Shifting the density of four strictly correlated dipoles on 8 sites of a triangular lattice

A finite lattice model has four dipoles, at most one per site. Along two unit vectors at 60°, the sites are A (0,0), B (0,1), C (5,0), D (4,1), E (5,1), F (4,2), G (5,2), H (4,3):

  A         C
   B       D E
            F G
             H

The dipolar pair energy 400/r³ is rounded to w = 400, 77, 50, 22, 6, 4, 3, 3, 2, 2, 2 at squared distances r² = 1, 3, 4, 7, 16, 21, 25, 28, 31, 37, 39. For 0 ≤ x ≤ 0.85 the mean occupations are ρ = A 0.9 − x, B 0.85 − x, C 0.05 + x, D 0.7, E 0.45, F x, G 0.4, H 0.65. A plan is a mixture of configurations (lists of occupied sites) with these means, and V(x) is the least mean repulsion of any plan.

The pair energies are
    B C   D   E   F   G   H
A 400 3   4   2   3   2   2
B     4   6   3   4   2   3
C       400 400  77  50  22
D           400 400  77  50
E               400 400  77
F                   400 400
G                       400

Lower bounds. For a potential u on the sites, let c be the least of repulsion minus summed u over the 70 configurations. Averaging over a plan gives V(x) ≥ c + Σ u_i ρ_i(x), a line of slope u_C + u_F − u_A − u_B. Each u below is optimal at the stated x, and a configuration that attains c is in brackets.
1. At x = 0, u = (0, 4, 20, 52, 74, 77, 48, 22) has c = 491 − 104 = 387 (ABDG) and Σuρ = 107.6 + 93x, so V ≥ 494.6 + 93x.
2. At x = 0.85, u = (0, 4, 814, 1165, 1192, 1192, 842, 787) has c = 535 − 3144 = −2609 (ADEH) and Σuρ = 2244.35 + 2002x, so V ≥ −364.65 + 2002x.
3. Lines 1 and 2 cross at x ≈ 0.45, where u = (0, 4, 518, 870, 572, 868, 518, 464) has c = 481 − 1852 = −1371 (ACDH) and Σuρ = 1404.5 + 1382x, so V ≥ 33.5 + 1382x.
4. Lines 1 and 3 cross at x ≈ 0.36, where u = (0, 4, 21, 373, 75, 398, 74, 47) has c = 491 − 451 = 40 (ABDG) and Σuρ = 359.45 + 415x, so V ≥ 399.45 + 415x.
5. Lines 2 and 3 cross at x ≈ 0.64, where u = (0, 4, 814, 871, 898, 898, 548, 493) has c = 535 − 2262 = −1727 (ADEH) and Σuρ = 1597.55 + 1708x, so V ≥ −129.45 + 1708x.
6. Lines 1 and 4 cross at x ≈ 0.30, where u = (0, 4, 21, 78, 75, 103, 74, 47) has c = 491 − 156 = 335 (ABDG) and Σuρ = 152.95 + 120x, so V ≥ 487.95 + 120x.
7. Lines 3 and 4 cross at x ≈ 0.38, where u = (0, 4, 465, 817, 519, 842, 518, 491) has c = 481 − 1773 = −1292 (ACDH) and Σuρ = 1358.45 + 1303x, so V ≥ 66.45 + 1303x.
8. Lines 3 and 5 cross at x ≈ 0.50, where u = (0, 4, 519, 871, 574, 869, 519, 464) has c = 535 − 1909 = −1374 (ADEH) and Σuρ = 1406.55 + 1384x, so V ≥ 32.55 + 1384x.
9. Lines 1 and 6 cross at x ≈ 0.25, where u = (0, 4, 21, 52, 75, 77, 48, 21) has c = 491 − 104 = 387 (ABDG) and Σuρ = 107.45 + 94x, so V ≥ 494.45 + 94x.
10. Lines 3 and 7 cross at x ≈ 0.42, where u = (0, 4, 491, 843, 545, 868, 518, 491) has c = 481 − 1825 = −1344 (ACDH) and Σuρ = 1389.65 + 1355x, so V ≥ 45.65 + 1355x.

Upper bounds. At both ends, and wherever the highest line changes, a plan attains it:
x = 0: 0.35 ABDG + 0.25 ABEH + 0.15 ABDH + 0.15 ADEH + 0.05 BCGH + 0.05 BDEH costs 0.35·491 + 0.25·487 + 0.15·465 + 0.15·535 + 0.05·481 + 0.05·539 = 494.6.
Lines 1 and 9, x = 0.15: 0.35 ABDG + 0.3 ADEH + 0.15 BCFH + 0.1 ABEH + 0.05 BCGH + 0.05 BDEH costs 0.35·491 + 0.3·535 + 0.15·510 + 0.1·487 + 0.05·481 + 0.05·539 = 508.55.
Lines 9 and 6, x = 6.5/26 = 0.25: 0.4 ADEH + 0.25 ABDG + 0.15 BCFH + 0.1 BCFG + 0.05 BCGH + 0.05 BDEH costs 0.4·535 + 0.25·491 + 0.15·510 + 0.1·537 + 0.05·481 + 0.05·539 = 517.95.
Lines 6 and 4, x = 88.5/295 = 0.3: 0.4 ADEH + 0.2 BCFG + 0.15 ABDG + 0.1 BCFH + 0.05 ACDH + 0.05 BDEH + 0.05 BDGH costs 0.4·535 + 0.2·537 + 0.15·491 + 0.1·510 + 0.05·481 + 0.05·539 + 0.05·538 = 523.95.
Lines 4 and 7, x = 333/888 = 0.375: 0.4 ADEH + 0.275 BCFG + 0.125 ACDH + 0.075 BDFG + 0.05 BDEH + 0.05 BDGH + 0.025 BCFH costs 0.4·535 + 0.275·537 + 0.125·481 + 0.075·889 + 0.05·539 + 0.05·538 + 0.025·510 = 555.075.
Lines 7 and 10, x = 20.8/52 = 0.4: 0.4 ADEH + 0.25 BCFG + 0.1 ACDH + 0.1 BDFG + 0.05 BCFH + 0.05 BDEH + 0.05 CDGH costs 0.4·535 + 0.25·537 + 0.1·481 + 0.1·889 + 0.05·510 + 0.05·539 + 0.05·999 = 587.65.
Lines 10 and 3, x = 12.15/27 = 0.45: 0.4 ADEH + 0.3 BCFG + 0.1 CDFH + 0.05 ACDH + 0.05 BDEH + 0.05 BDFG + 0.05 CDGH costs 0.4·535 + 0.3·537 + 0.1·1349 + 0.05·481 + 0.05·539 + 0.05·889 + 0.05·999 = 655.4.
Lines 3 and 8, x = 0.95/2 = 0.475: 0.425 ADEH + 0.3 BCFG + 0.15 CDFH + 0.05 CDGH + 0.025 BCDG + 0.025 BDEH + 0.025 BDFG costs 0.425·535 + 0.3·537 + 0.15·1349 + 0.05·999 + 0.025·539 + 0.025·539 + 0.025·889 = 689.95.
Lines 8 and 5, x = 162/324 = 0.5: 0.4 ADEH + 0.3 BCFG + 0.15 CDFH + 0.05 BDEH + 0.05 CDFG + 0.05 CDGH costs 0.4·535 + 0.3·537 + 0.15·1349 + 0.05·539 + 0.05·1404 + 0.05·999 = 724.55.
Lines 5 and 2, x = 235.2/294 = 0.8: 0.35 CDFG + 0.3 CEFH + 0.15 CDFH + 0.1 ADEH + 0.05 BDEH + 0.05 CDGH costs 0.35·1404 + 0.3·1376 + 0.15·1349 + 0.1·535 + 0.05·539 + 0.05·999 = 1236.95.
x = 0.85: 0.35 CDFG + 0.3 CEFH + 0.15 CDFH + 0.05 ADEH + 0.05 CDEH + 0.05 CDGH + 0.05 DEFH costs 0.35·1404 + 0.3·1376 + 0.15·1349 + 0.05·535 + 0.05·1349 + 0.05·999 + 0.05·1727 = 1337.05.
Mixing neighbouring plans attains it in between, so V is exact throughout. Its greatest sag below its end-to-end chord is 311.19, and relative to that the largest gap was 38% with 2 lines, 15% with 3 or 4, 0.98% with 5 or 6 and 0.29% with 7 to 9.

At a kink two potentials are optimal, so their difference stops a combination of counts n from fluctuating:
x | slope | in every optimal plan
0.15 | 93 → 94 | n(CE) − n(H) = 0
0.25 | 94 → 120 | n(DFGH) = 2
0.3 | 120 → 415 | n(DF) = 1
0.375 | 415 → 1303 | n(AB) = 1
0.4 | 1303 → 1355 | n(CDEF) = 2
0.45 | 1355 → 1382 | n(CDE) − n(H) = 1
0.475 | 1382 → 1384 | n(E) − n(ABH) = −1
0.5 | 1384 → 1708 | 324n(E) + 295n(C) + 29n(FGH) = 353, and also n(CE) = 1
0.8 | 1708 → 2002 | n(ABC) = 1
For any bias b between 415 and 1303, V(x) − bx is least at x = 0.375.